Closed walks for free fermions on a graph of nine sites and 15 bonds

Each site has one fermion mode, and the number of particles is free. Enclose the lowest eigenvalue E₀ of
  (a) H = (−c₁†c₂ + c₁†c₃ − c₂†c₃ − c₂†c₄ + c₃†c₄ + c₃†c₅ + c₃†c₆ − c₄†c₆ + c₄†c₇ + c₅†c₇ + c₆†c₇ − c₆†c₈ − c₇†c₈ + c₇†c₉ − c₈†c₉ + h.c.)
  (b) H = (−c₁†c₂ − c₁†c₃ − c₂†c₃ − c₂†c₄ − c₃†c₄ − c₃†c₅ − c₃†c₆ − c₄†c₆ − c₄†c₇ − c₅†c₇ − c₆†c₇ − c₆†c₈ − c₇†c₈ − c₇†c₉ − c₈†c₉ + h.c.) − c₁†c₁ + c₂†c₂ + c₃†c₃ − c₄†c₄ − c₅†c₅ − c₆†c₆ + c₇†c₇ + c₈†c₈ − c₉†c₉
  (c) H = (−c₁†c₂ − c₁†c₃ − c₂†c₃ − c₂†c₄ − c₃†c₄ + c₃†c₅ + c₃†c₆ + c₄†c₆ + c₄†c₇ + c₅†c₇ − c₆†c₇ − c₆†c₈ − c₇†c₈ − c₇†c₉ − c₈†c₉ + h.c.) + 2c₁†c₁ + 2c₂†c₂ + c₃†c₃ + 2c₄†c₄ + 2c₅†c₅ + 2c₆†c₆ + c₇†c₇ + 2c₈†c₈ + 2c₉†c₉

Bounds, including intermediate ones, are rounded outwards (lower ones down, upper ones up). Percentages come from the rounded numbers as printed.

(a) Let T be the one-particle matrix. Filling its negative levels gives E₀ = (tr T − S)/2, with S = tr |T|. S is bounded through the traces of powers of T, which are sums over closed walks. Here tr T = 0. Applied to each site's unit vector, T, T² and T³ give
  site 1 (and 9, in another order): (0, −1, 1, 0, 0, 0, 0, 0, 0), (2, −1, 1, 2, 1, 1, 0, 0, 0), (2, −5, 7, 1, 1, −1, 4, −1, 0)
  site 2 (and 8): (−1, 0, −1, −1, 0, 0, 0, 0, 0), (−1, 3, −2, −1, −1, 0, −1, 0, 0), (−5, 4, −6, −6, −3, −2, −2, 1, −1)
  site 3 (and 7): (1, −1, 0, 1, 1, 1, 0, 0, 0), (1, −2, 5, 0, 0, −1, 3, −1, 0), (7, −6, 2, 11, 8, 9, 0, −2, 4)
  site 4 (and 6): (0, −1, 1, 0, 0, −1, 1, 0, 0), (2, −1, 0, 4, 2, 2, −1, 0, 1), (1, −6, 11, −2, −1, −5, 9, −2, −1)
  site 5: (0, 0, 1, 0, 0, 0, 1, 0, 0), (1, −1, 0, 2, 2, 2, 0, −1, 1), (1, −3, 8, −1, 0, −1, 8, −3, 1)
Their squared norms add up to tr T² = 2·2 + 2·3 + 2·5 + 2·4 + 2 = 30, tr T⁴ = 2·12 + 2·17 + 2·41 + 2·31 + 16 = 218 and tr T⁶ = 2·98 + 2·132 + 2·375 + 2·274 + 150 = 1908. By Hölder's inequality, √((tr T²)³/tr T⁴) ≤ S ≤ √(n tr T²) for n sites. That is √(30³/218) ≤ S ≤ √(9·30), or 11.1289 ≤ S ≤ 16.4317.

By the rows' sums of absolute values, every level has a size x between 0 and 5. Sum over the levels a polynomial that is nonnegative there, and whose only odd power is x:
  (2x − 3)²(5 − x)(x + 8) = −4x⁴ + 187x² − 507x + 360, so S ≤ (−4·218 + 187·30 + 360·9)/507 = 7978/507 ≤ 15.7358
  (x² − 4x + 3)²(x² + 8x + 19) = x⁶ − 23x⁴ + 235x² − 384x + 171, so S ≤ (1908 − 23·218 + 235·30 + 171·9)/384 = 5483/384 ≤ 14.2787
  x(2x − 5)²(5 − x)(8x² + 80x + 225) = −32x⁶ + 1300x⁴ − 18125x² + 28125x, so S ≥ (32·1908 − 1300·218 + 18125·30)/28125 ≥ 11.4277
Finally, E₀ = −S/2.

Hence −7.1394 ≤ E₀ ≤ −5.7138, a gap of 25% of the upper bound's depth below the spectrum's mean (at 0). Numerically (uncertified) E₀ ≈ −6.9303, so the upper bound has 85% of the slack.

(b) Here tr T = −1. Applied to each site's unit vector, T, T² and T³ give
  site 1 (and 9): (−1, −1, −1, 0, 0, 0, 0, 0, 0), (3, 1, 1, 2, 1, 1, 0, 0, 0), (−5, −5, −7, −5, −2, −4, −4, −1, 0)
  site 2 (and 8): (−1, 1, −1, −1, 0, 0, 0, 0, 0), (1, 4, 0, 1, 1, 2, 1, 0, 0), (−5, 2, −9, −8, −2, −4, −3, −3, −1)
  site 3 (and 7): (−1, −1, 1, −1, −1, −1, 0, 0, 0), (1, 0, 6, 2, 0, 1, 3, 1, 0), (−7, −9, 2, −12, −9, −13, −1, −3, −4)
  site 4 (and 6): (0, −1, −1, −1, 0, −1, −1, 0, 0), (2, 1, 2, 5, 2, 4, 1, 2, 1), (−5, −8, −12, −13, −5, −14, −13, −4, −4)
  site 5: (0, 0, −1, 0, −1, 0, −1, 0, 0), (1, 1, 0, 2, 3, 2, 0, 1, 1), (−2, −2, −9, −5, −3, −5, −9, −2, −2)
So tr T² = 2·3 + 2·4 + 2·6 + 2·5 + 3 = 39, tr T⁴ = 2·17 + 2·24 + 2·52 + 2·60 + 21 = 327 and tr T⁶ = 2·161 + 2·213 + 2·554 + 2·824 + 237 = 3741. By Hölder's inequality, √(39³/327) ≤ S ≤ √(9·39), or 13.4686 ≤ S ≤ 18.7350.

Now x ≤ 6:
  (x − 2)²(6 − x)(x + 10) = −x⁴ + 72x² − 256x + 240, so S ≤ (−327 + 72·39 + 240·9)/256 = 4641/256 ≤ 18.1290
  (x² − 5x + 5)²(x² + 10x + 30) = x⁶ − 35x⁴ + 575x² − 1250x + 750, so S ≤ (3741 − 35·327 + 575·39 + 750·9)/1250 = 17.1768
  x(x − 3)²(6 − x)(2x² + 24x + 81) = −2x⁶ + 117x⁴ − 2349x² + 4374x, so S ≥ (2·3741 − 117·327 + 2349·39)/4374 ≥ 13.9080
Finally, E₀ = (−1 − S)/2.

Hence −9.0884 ≤ E₀ ≤ −7.4540, a gap of 24% of the upper bound's depth below the spectrum's mean (at −1/2). Numerically E₀ ≈ −8.8217, so the upper bound has 84% of the slack.

(c) Here tr T = 16. Applied to each site's unit vector, T, T² and T³ give
  site 1 (and 9): (2, −1, −1, 0, 0, 0, 0, 0, 0), (6, −3, −2, 2, −1, −1, 0, 0, 0), (17, −12, −9, 8, −4, −2, 2, 1, 0)
  site 2 (and 8): (−1, 2, −1, −1, 0, 0, 0, 0, 0), (−3, 7, −1, −3, −1, −2, −1, 0, 0), (−12, 21, −5, −15, −4, −7, −3, 3, 1)
  site 3 (and 7): (−1, −1, 1, −1, 1, 1, 0, 0, 0), (−2, −1, 6, −1, 3, 2, −1, −1, 0), (−9, −5, 15, −6, 11, 11, 0, −3, 2)
  site 4 (and 6): (0, −1, −1, 2, 0, 1, 1, 0, 0), (2, −3, −1, 8, 0, 2, 2, −2, −1), (8, −15, −6, 24, 1, 11, 11, −7, −2)
  site 5: (0, 0, 1, 0, 2, 0, 1, 0, 0), (−1, −1, 3, 0, 6, 0, 3, −1, −1), (−4, −4, 11, 1, 18, 1, 11, −4, −4)
So tr T² = 2·6 + 2·7 + 2·6 + 2·8 + 6 = 60, tr T⁴ = 2·55 + 2·74 + 2·57 + 2·91 + 58 = 612 and tr T⁶ = 2·603 + 2·919 + 2·622 + 2·1197 + 632 = 7314. By Hölder's inequality, √(60³/612) ≤ S ≤ √(9·60), or 18.7867 ≤ S ≤ 23.2380.

Now x ≤ 6:
  (2x − 5)²(6 − x)(x + 11) = −4x⁴ + 339x² − 1445x + 1650, so S ≤ (−4·612 + 339·60 + 1650·9)/1445 = 1926/85 ≤ 22.6589
  (x² − 5x + 5)²(x² + 10x + 30) = x⁶ − 35x⁴ + 575x² − 1250x + 750, so S ≤ (7314 − 35·612 + 575·60 + 750·9)/1250 = 21.7152
  x(x − 3)²(6 − x)(2x² + 24x + 81) = −2x⁶ + 117x⁴ − 2349x² + 4374x, so S ≥ (2·7314 − 117·612 + 2349·60)/4374 ≥ 19.1961
Finally, E₀ = (16 − S)/2.

Hence −2.8576 ≤ E₀ ≤ −1.5980, a gap of 13% of the upper bound's depth below the spectrum's mean (at 8). Numerically E₀ ≈ −2.7094, so the upper bound has 88% of the slack.